Spectral gap of a quantum graph with eight vertices and 14 wires

The wires are AB, AE, BF, CF, CG, CH, DG, DH, FH of length 1; AC, AD, BG, DE, EG of length 2. The Hamiltonian is −d²/dx², with ψ continuous and outgoing slopes that add up to zero at each vertex, so λ₁ = 0. Bound the gap λ₂. How far does it rise when two vertices are merged?

Bounds are rounded outwards (lower ones down, upper ones up). Percentages and ratios come from the printed bounds.

No single cut disconnects the graph, so rearrangement compares it with a ring of the same length 19: λ₂ ≥ 4π²/361 ≥ 0.109.

From above, take ψ linear on each wire, with A = 3, B = −4, C = −6, D = 3, E = 10, F = −8, G = 1, H = −6.

wire | ℓ | ∫ψ′² | ∫ψ | ∫ψ²
AB | 1 | 49 | −1/2 | 13/3
AC | 2 | 81/2 | −3 | 18
AD | 2 | 0 | 6 | 18
AE | 1 | 49 | 13/2 | 139/3
BF | 1 | 16 | −6 | 112/3
BG | 2 | 25/2 | −3 | 26/3
CF | 1 | 4 | −7 | 148/3
CG | 1 | 49 | −5/2 | 31/3
CH | 1 | 0 | −6 | 36
DE | 2 | 49/2 | 13 | 278/3
DG | 1 | 4 | 2 | 13/3
DH | 1 | 81 | −3/2 | 9
EG | 2 | 81/2 | 11 | 74
FH | 1 | 4 | −7 | 148/3
all | 19 | 374 | 2 | 1373/3

With its mean removed, λ₂ ≤ 374/(1373/3 − 2²/19) = 21318/26075 ≤ 0.8176.

On all such functions, ∫ψ′² − 0.81∫ψ² has the diagonal (1.38, 1.42, 2.15, 1.38, 0.65, 2.19, 1.38, 2.19) and the off-diagonals −1.135 for ℓ = 1 and −0.77 for ℓ = 2. Of its pivots 1.38, 0.487, 0.896, −1.63, 10.7, 0.836, 2.38, 0.078, one is negative, so these functions' gap exceeds 0.81. The rest of a general ψ vanishes at the vertices, adds its energy without a cross term, and costs at least π²/4. By Cauchy–Schwarz, 1/λ₂ ≤ 1/0.81 + 4/π², so λ₂ ≥ 0.6098. Dividing the wires into equal elements, the same two arguments give:

length | nodes | lower | upper | width/upper | time
1 | 13 | 0.696 | 0.750 | 7.2% | 2 ms
1/2 | 32 | 0.704 | 0.718 | 1.9% | 3 ms
1/4 | 70 | 0.7065 | 0.7097 | 0.45% | 6 ms
1/8 | 146 | 0.70693 | 0.70773 | 0.11% | 20 ms

On a wire of length ℓ, a solution of energy k² is fixed by its end values, which allows an exact count. The number of levels below k² is Σ⌊kℓ/π⌋ plus the number of negative Gaussian pivots of the vertex matrix with diagonal Σ cot kℓ and off-diagonals −1/sin kℓ.

Here every kℓ is below π, so only the pivots count.

k | pivots, A to H | count
0.84087 | 1.57, 0.529, 0.523, −8.53, 7.27, 0.928, 2.77, 0.00024 | 1
0.84088 | 1.57, 0.529, 0.522, −8.54, 7.26, 0.928, 2.77, −0.00013 | 2

The count alone gives 0.707062 ≤ λ₂ ≤ 0.707080, and its lower bound is 6.5 times the first one.

Merging is one constraint, so the new gap lies between λ₂ and λ₃. The same count gives λ₃ ≤ 1.089, and is repeated for seven of the 28 pairs, starting where the trial ψ differs most.

merged | trial ψ at its vertices | new λ₂ ≥ | new λ₂ ≤ | change of midpoint
E with F | 10, −8 | 1.0675 | 1.0676 | +51%
A with F | 3, −8 | 0.83799 | 0.83800 | +19%
C with D | −6, 3 | 0.85441 | 0.85442 | +21%
A with B | 3, −4 | 0.78435 | 0.78436 | +11%
D with E | 3, 10 | 0.76043 | 0.76044 | +7.5%
A with G | 3, 1 | 0.71010 | 0.71011 | +0.43%
D with G | 3, 1 | 0.71756 | 0.71757 | +1.5%

Among these, the largest rise is 51%, for E with F.